Consistent marginals for a spin-(½, 1, ½) Heisenberg strip with three sites, three squares and five pentagons per cell

Each cell n ∈ ℤ has spins aₙ, bₙ and cₙ of lengths ½, 1 and ½ (ħ = 1), and

H = Σₙ [aₙ·bₙ + aₙ·cₙ + aₙ·bₙ₊₁ + bₙ·cₙ₊₁ + cₙ·aₙ₊₁ + cₙ·aₙ₊₂].

Bound the ground-state energy per cell, e, by requiring a cluster's density matrix to look translation invariant.

Gaps and percentages come from the printed, rounded numbers, unless stated otherwise.

On the consecutive sites b₁, c₁, a₂, b₂, c₂, a₃, b₃ (written b₁…b₃), sharing each term equally among its copies gives

K = (1/2) (a₂·b₂ + a₃·b₃ + c₁·a₂ + c₂·a₃) + a₂·c₂ + a₂·b₃ + b₁·c₂ + c₁·a₃,

whose translates add up to H. The lowest sectors of K begin at −3.040 for total spin 0 (13 multiplets), −3.362 for 1 (30) and −3.216 for 2 (29). So e ≥ −3.362 (bounds are verified and rounded outwards). Averaged over translations, the true state has the same reduced density matrix (marginal) on b₁…b₂ and b₂…b₃, and minimizing ⟨K⟩ under that condition raises the bound to −3.104. To see what matters, each row below requires one more operator to have the same mean on all its copies in the cluster. Each was picked for its gain and simplicity, from up to 13 tried at that step.

operator | copies' means in the previous optimal density matrix | e ≥ | part of the full gain so far | lost if only this row is dropped (from unrounded values)
bₙ·aₙ₊₁ | 0.45, −0.31 | −3.164 | 77% | 10%
cₙ·aₙ₊₁ | −0.22, −0.12 | −3.151 | 82% | 6%
bₙ·bₙ₊₁ | 0.39, 0.77 | −3.141 | 86% | 9%
{cₙ·bₙ, bₙ·bₙ₊₁} (anticommutator) | −0.17, 0.18 | −3.128 | 91% | 4%
aₙ·bₙ | −0.39, −0.50 | −3.121 | 93% | 2%
(bₙ·bₙ₊₁)² | 1.007, 1.037 | −3.118 | 95% | 2%
{cₙ·bₙ₊₁, bₙ₊₁·aₙ₊₁} (anticommutator) | −0.16, −0.25 | −3.114 | 96% | 2%

The multipliers of these conditions add terms that cancel between translates. Rounded, they give the certificate

K′ = 0.6 a₂·b₂ + 0.4 a₃·b₃ + a₂·c₂ + a₂·b₃ + b₁·c₂ + 0.1 c₁·a₂ + 0.9 c₂·a₃ + c₁·a₃ + 0.2 b₁·a₂ − 0.2 b₂·a₃ − 0.2 b₁·b₂ + 0.2 b₂·b₃ − 0.1 {c₁·b₁, b₁·b₂} + 0.1 {c₂·b₂, b₂·b₃} − 0.2 (b₁·b₂)² + 0.2 (b₂·b₃)² + 0.1 {c₁·b₂, b₂·a₂} − 0.1 {c₂·b₃, b₃·a₃}.

The lowest sectors of K′ begin at −3.072 for total spin 0, −3.124 for 1 and −3.122 for 2. So e ≥ −3.124. The last row's −3.114 uses the multipliers before rounding, and the full −3.104 uses all the conditions, in separate certificates.

Matrix-product states of bond dimension χ give e ≤ −1.756 (χ = 2), −2.118 (χ = 4), −2.337 (χ = 8), −2.472 (χ = 16) and −2.519 (χ = 32). The best product state found has −1.885, so the correlation energy is about 0.634. The table's three lower bounds impose no condition, equal means for the terms of H, and equal marginals. The gap from the third to −2.519 is given relative to the correlation energy.

best cluster tried of each length | states | no condition | terms of H | marginals | gap | time
b₁…b₃ | 432 | −3.362 | −3.355 | −3.104 | 92% | 0.3 s
b₁…c₃ | 864 | −3.226 | −3.175 | −3.065 | 86% | 0.3 s
c₁…b₄ | 1728 | −3.072 | −2.916 | −2.773 | 40% | 0.9 s
b₁…b₄ | 5184 | −2.962 | −2.856 | −2.678 | 25% | 6 s

Hence −2.678 ≤ e ≤ −2.519. The lower bound comes from the marginals on b₁…b₄, by a separate certificate that is not printed. On b₁…b₄, operators outside H close 53% of the gap left at −2.856.

uncertified mean (a selection) | optimum on 7 spins | on 10 | trial state
aₙ·bₙ | −0.426 | −0.524 | −0.519
aₙ·cₙ | −0.051 | −0.083 | −0.098
aₙ·bₙ₊₁ | −0.895 | −0.734 | −0.661
bₙ·cₙ₊₁ | −0.949 | −0.855 | −0.759
cₙ·aₙ₊₁ | −0.157 | −0.233 | −0.246
cₙ·aₙ₊₂ | −0.626 | −0.249 | −0.236
bₙ·aₙ₊₁ | −0.022 | 0.014 | −0.013
bₙ·bₙ₊₁ | 0.630 | 0.537 | 0.543

The optimum has entropy 2.87 bits on b₁…b₃ but 4.46 on b₁…b₂, a drop that no translation-invariant state can have. On b₁…b₄ the drop is 0.87 bits.